Lowest level of a quantum-well structure with 200 meV barriers

In this cross-section the outer rectangles reach to infinity. The inner columns are 4, 4 and 8 nm wide, and the inner rows, from the top, 8, 5 and 8 nm high.

  1    2    3   [4]   5
  6   [7]  [8]  [9]  10
 11   12  [13] [14]  15
 16  [17] [18] [19] [20]
 21  [22]  23   24   25

Brackets mark the well material, with V = 0 and effective mass m = 0.2. Elsewhere V = 200 meV and m = 0.22. Bound the lowest level E of −∇·c∇ + V in the plane, where c = (38.1/m) meV·nm², and its binding energy below the continuum of the quantum wells. Where is the coarse lower bound's slack?

Bounds, including those on the binding energy, are rounded outwards (lower ones down, upper ones up). Gaps and binding energies come from the printed bounds.

In meV and nm, c = 190.5 in the well and 173.2 outside. Motion along any one column or row costs at least that line's one-dimensional lowest level ε.

line | well widths | ε ≥
column 1, 6, 11, 16, 21 | no well | 200
column 2, 7, 12, 17, 22 | 8 nm and unbounded | 0
column 3, 8, 13, 18, 23 | 21 nm | 3.5
column 4, 9, 14, 19, 24 | unbounded | 0
column 5, 10, 15, 20, 25 | 8 nm | 18.5
row 1, 2, 3, 4, 5 | 8 nm | 18.5
row 6, 7, 8, 9, 10 | 16 nm | 5.7
row 11, 12, 13, 14, 15 | 12 nm | 9.5
row 16, 17, 18, 19, 20 | unbounded | 0
row 21, 22, 23, 24, 25 | 4 nm | 50.1

The outermost lines put the continuum's edge between 18.5274 and 18.5275. With ε as the potential along the other axis, and the smaller c throughout, the adiabatic bound is E ≥ 5.1 by columns and 7.0 by rows. Hard walls around a 12×21 nm rectangle give E ≤ 190.5×65π²/7056 ≤ 17.4, already a bound state.

Hersch's method gives each shared border its own number p, and adds p∫ψ² over that border to the energy on one side and −p∫ψ² on the other, which changes nothing in total. Each rectangle then separates into intervals with these Robin coefficients at their ends (c∂ψ/∂n + pψ = 0), and E is at least the lowest rectangle's level. The table gives each interval's two coefficients and its ground state, with rounded constants and coordinates measured within the rectangle, and adds up the exact levels, each rounded down.

rectangle | x ends: ground state | y ends: ground state | level ≥
1 | (open, −140): exp(0.808x) | (−114, open): exp(−0.658y) | 200 − 113.2 − 75.1 = 11.7
2 | (140, 32): sin(0.391x + 0.45) | (−192, open): exp(−1.11y) | 200 + 26.4 − 212.9 = 13.5
3 | (−32, −116): cosh(0.680x − 0.28) | (−138, open): exp(−0.797y) | 200 − 80.1 − 110.0 = 9.9
4 | (116, 178): sin(0.297(8−x) + 0.31) | (−36, open): exp(−0.189y) | 16.8 − 6.9 = 9.9
5 | (−178, open): exp(−1.03x) | (−30, open): exp(−0.173y) | 200 − 183.0 − 5.2 = 11.8
6 | (open, −188): exp(1.09x) | (152, 114): sin(0.299y + 0.33) | 200 − 204.1 + 15.4 = 11.3
7 | (188, −46): sinh(0.163x + 0.17) | (82, 192): sin(0.285(8−y) + 0.28) | −5.1 + 15.4 = 10.3
8 | (46, −14): sin(0.140x + 0.53) | (4, 138): sin(0.180(8−y) + 0.24) | 3.7 + 6.1 = 9.8
9 | (14, 184): sin(0.211(8−x) + 0.22) | (−8, 36): sin(0.0862(8−y) + 0.43) | 8.5 + 1.4 = 9.9
10 | (−184, open): exp(−1.06x) | (38, 30): cos(0.196y − 0.84) | 200 − 195.5 + 6.6 = 11.1
11 | (open, −94): exp(0.543x) | (−150, −152): cosh(0.893y − 2.1) | 200 − 51.1 − 138.2 = 10.7
12 | (94, −156): cosh(0.901x + 0.70) | (−78, −82): cosh(0.532y − 1.2) | 200 − 140.7 − 49.1 = 10.2
13 | (156, −16): sin(0.237x + 0.28) | (0, −4): cosh(0.0660y) | 10.7 − 0.9 = 9.8
14 | (16, 150): sin(0.211(8−x) + 0.26) | (0, 8): cos(0.0886y) | 8.4 + 1.4 = 9.8
15 | (−150, open): exp(−0.866x) | (−98, −38): cosh(0.574(5−y) − 0.40) | 200 − 130.0 − 57.1 = 12.9
16 | (open, −186): exp(1.07x) | (42, 150): sin(0.255(8−y) + 0.29) | 200 − 199.8 + 11.2 = 11.4
17 | (186, −40): sinh(0.0816x + 0.084) | (72, 78): sin(0.251(8−y) + 0.55) | −1.3 + 11.9 = 10.6
18 | (40, −10): cos(0.153x − 0.94) | (164, 0): cos(0.172(8−y)) | 4.4 + 5.6 = 10.0
19 | (10, 34): cos(0.151x − 0.34) | (182, 0): cos(0.174(8−y)) | 4.3 + 5.7 = 10.0
20 | (−34, open): exp(−0.178x) | (180, 98): sin(0.291y + 0.30) | −6.1 + 16.1 = 10.0
21 | (open, −176): exp(1.02x) | (open, −42): exp(0.243y) | 200 − 178.9 − 10.2 = 10.9
22 | (176, 68): sin(0.448x + 0.45) | (open, −72): exp(0.378y) | 38.2 − 27.3 = 10.9
23 | (−68, −26): cosh(0.442(4−x) − 0.35) | (open, −164): exp(0.947y) | 200 − 33.9 − 155.4 = 10.7
24 | (26, 20): cos(0.167x − 0.73) | (open, −182): exp(1.05y) | 200 + 4.8 − 191.3 = 13.5
25 | (−20, open): exp(−0.115x) | (open, −180): exp(1.04y) | 200 − 2.4 − 187.1 = 10.5

Hence E ≥ 9.8, set by rectangles 8, 13 and 14. Subdividing tightens this. Each row below uses the optimal p on its grid for the lower bound, and Rayleigh–Ritz with piecewise biquadratic functions for the upper one. Those end in exponential tails.

parts per inner side | per open side | numbers p | lower | upper | gap/binding | time
1 | 1 | 40 | 10.02 | 11.42 | 17% | 8 ms
2 | 2 | 180 | 10.26 | 10.50 | 3.0% | 30 ms
4 | 4 | 760 | 10.382 | 10.446 | 0.79% | 0.1 s
8 | 8 | 3120 | 10.424 | 10.441 | 0.21% | 0.7 s
16 | 17 | 13284 | 10.4361 | 10.4404 | 0.053% | 6.0 s

It binds by 8.0870 to 8.0914 meV (the table divides by the first), where the adiabatic bound allows 11.6 and the certificate 8.8.

With undivided rectangles, the best p makes all 25 levels equal, and their Lagrange multipliers act as probabilities. On the best trial state the 25 inequalities have a total slack of 10.4404 − 10.02 ≈ 0.42. The shares, uncertified, are:

rectangle | multiplier | trial probability | slack
14 | 23.4% | 23.8% | 6.8%
19 | 21.4% | 21.8% | 16.4%
9 | 20.1% | 21.1% | 6.3%
8 | 9.0% | 8.9% | 7.8%
13 | 8.3% | 8.3% | 4.6%
18 | 7.7% | 8.0% | 9.1%
20 | 3.8% | 2.5% | 8.2%
4 | 2.3% | 2.0% | 4.4%
7 | 1.6% | 1.4% | 4.1%
17 | 1.6% | 1.4% | 7.9%
12 | 0.2% | 0.2% | 6.0%
15 | 0.1% | 0.2% | 10.8%
10 | 0.1% | 0.1% | 0.9%
3 | 0.1% | 0.1% | 4.7%
23 | <0.1% | <0.1% | 0.9%
the other ten together | 0.3% | 0.2% | 1.1%